Making a bootstrap see the offset charge of a loop of three Josephson junctions

Superconducting islands 1 and 2 and the ground, 0, are joined by the junctions 1–0 (two pairs at a time), 1–2 and 2–0 (area 0.5, two pairs at a time). A junction of the default area, 1, has capacitance C and Josephson energy 0.5, in units of e²/2C. A further capacitance 0.5C joins 1–2. H = 4(n − g)ᵀc⁻¹(n − g) + V, where c is the capacitance matrix in units of C, nⱼ = −i ∂/∂φⱼ counts Cooper pairs, with no cut-off, the offset charges are g = (0.5, 0.75), and
  V = −0.5 cos 2φ₁ − 0.5 cos(φ₁ − φ₂) − 0.25 cos 2φ₂.
Bound the ground energy E₀.

Bounds, including those on the charging energy, ε and the shift, are rounded outwards (lower ones down, upper ones up). Gaps and percentages come from the printed numbers.

Here c = [2.5, −1.5; −1.5, 2], so the charging energy at g = 0 is (32n₁² + 48n₁n₂ + 40n₂²)/11. With the offsets it is (64n₁² + 96n₁n₂ + 80n₂² − 136n₁ − 168n₂ + 97)/22. With uⱼ = exp(iφⱼ), n − g has the same commutators as n, so squares alone can't prove more than the ground energy at g = 0. But charges are integers, which makes each of these products P nonnegative:
  n₁(n₁ − 1), n₂(n₂ − 1), (n₁ + n₂ − 1)(n₁ + n₂ − 2), (n₁ − n₂)(n₁ − n₂ + 1)

Subtracting
  0.5n₁(n₁ − 1) + 0.6n₂(n₂ − 1) + 1.1(n₁ + n₂ − 1)(n₁ + n₂ − 2)
leaves the charging energy (144n₁² + 238n₁n₂ + 213n₂² − 262n₁ − 411n₂ + 243)/110, which is at least 0.3759 for all real n. Its offset can only raise the energy, so E₀ ≥ 0.3759 + min ε, where ε is the local energy of any exp F under (144n₁² + 238n₁n₂ + 213n₂²)/110 + V. Take
  F = 0.1 cos 2φ₁ + 0.33 cos(φ₁ − φ₂) + 0.03 cos 2φ₂
  ∂₁F = −0.2 sin 2φ₁ − 0.33 sin(φ₁ − φ₂)
  ∂₂F = 0.33 sin(φ₁ − φ₂) − 0.06 sin 2φ₂
  ε = (−194859 + 52000 cos 2φ₁ − 70224 cos(φ₁ + φ₂) − 314600 cos(φ₁ − φ₂) − 38800 cos 2φ₂ + 57600 cos 4φ₁ + 33000 cos(3φ₁ − φ₂) + 28560 cos(2φ₁ + 2φ₂) + 101031 cos(2φ₁ − 2φ₂) + 37224 cos(φ₁ − 3φ₂) + 7668 cos 4φ₂)/2200000
A sum of squares proves ε ≥ −0.26, so E₀ ≥ 0.1159. With more harmonics,
  F = 0.09 cos 2φ₁ + 0.01 cos(φ₁ + φ₂) + 0.42 cos(φ₁ − φ₂) + 0.03 cos 2φ₂ − 0.01 cos(2φ₁ − 2φ₂)
  ε = (−265311 − 66740 cos 2φ₁ + 33824 cos(φ₁ + φ₂) − 93860 cos(φ₁ − φ₂) − 31204 cos 2φ₂ + 46656 cos 4φ₁ + 9468 cos(3φ₁ + φ₂) + 38076 cos(3φ₁ − φ₂) + 26299 cos(2φ₁ + 2φ₂) + 89012 cos(2φ₁ − 2φ₂) + 3984 cos(φ₁ + 3φ₂) + 47100 cos(φ₁ − 3φ₂) + 7668 cos 4φ₂ − 1800 cos(4φ₁ − 2φ₂) − 19992 cos(3φ₁ − 3φ₂) − 2256 cos(2φ₁ − 4φ₂) + 476 cos(4φ₁ − 4φ₂))/2200000
Now ε ≥ −0.2, so E₀ ≥ 0.1759. On the charge states (−2, 1), (−1, 2), (0, 1), (1, 0), (2, 1),
  H = [345/22, 0, −0.25, 0, 0; 0, 89/22, −0.25, 0, 0; −0.25, −0.25, 9/22, −0.25, −0.25; 0, 0, −0.25, 25/22, 0; 0, 0, −0.25, 0, 185/22],
and the vector (0.02, 0.07, 1, 0.3, 0.03) gives E₀ ≤ 0.3057.

Level L imposes ⟨O†O⟩ ≥ 0 on products of up to L of V's exponentials, or up to L − 1 and one charge, and ⟨O†PO⟩ ≥ 0 on products of up to L − 1. The duals are checked exactly. The gap is the distance to the best upper bound, relative to the shift E₀(g) − E₀(0) ≈ 0.370.

L | free moments | lower bound without P | with P | gap | seconds
1 | 21 | −0.11 | 0.179 | 0.33 | 0.03
2 | 113 | −0.0694 | 0.2996 | 0.0032 | 0.5

A trial state with all |nⱼ| ≤ 15 gives E₀ ≤ 0.3008. At g = 0, the last bound without P and a similar trial state put E₀(0) in [−0.0694, −0.0691], so the shift lies in [0.3687, 0.3702]. At level 2 the heaviest term with P is about 1.3 O†PO, with P = (n₁ + n₂ − 1)(n₁ + n₂ − 2) and O ≈ 1 + 0.1u₁u₂⁻¹ − 0.1u₁⁻¹u₂, rounded to tenths and without any smaller terms.

kept at level 2 (selected cases) | lower bound | part of the full gain
no P | −0.0694 | 0%
only ⟨P⟩ ≥ 0 | 0.2424 | 84.5%
only single islands' P | 0.2196 | 78.3%
only P = n₁(n₁ − 1) | 0.2124 | 76.4%
only P = n₂(n₂ − 1) | 0.0412 | 30.0%
only P = (n₁ + n₂ − 1)(n₁ + n₂ − 2) | 0.0965 | 45.0%
everything | 0.2996 | 100%

The last optimum without P has ⟨n⟩ = g, and its least ⟨P⟩ is ⟨n₁(n₁ − 1)⟩ = −0.22, which no integer charge allows.

As the first offset varies, with the products P shifted to follow it:

g₁ | E₀, from level 2 and a trial state
0 | [0.15041, 0.15099]
0.2 | [0.04131, 0.04199]
0.4 | [0.15809, 0.15901]
0.6 | [0.4948, 0.4963]
0.8 | [0.4869, 0.4881]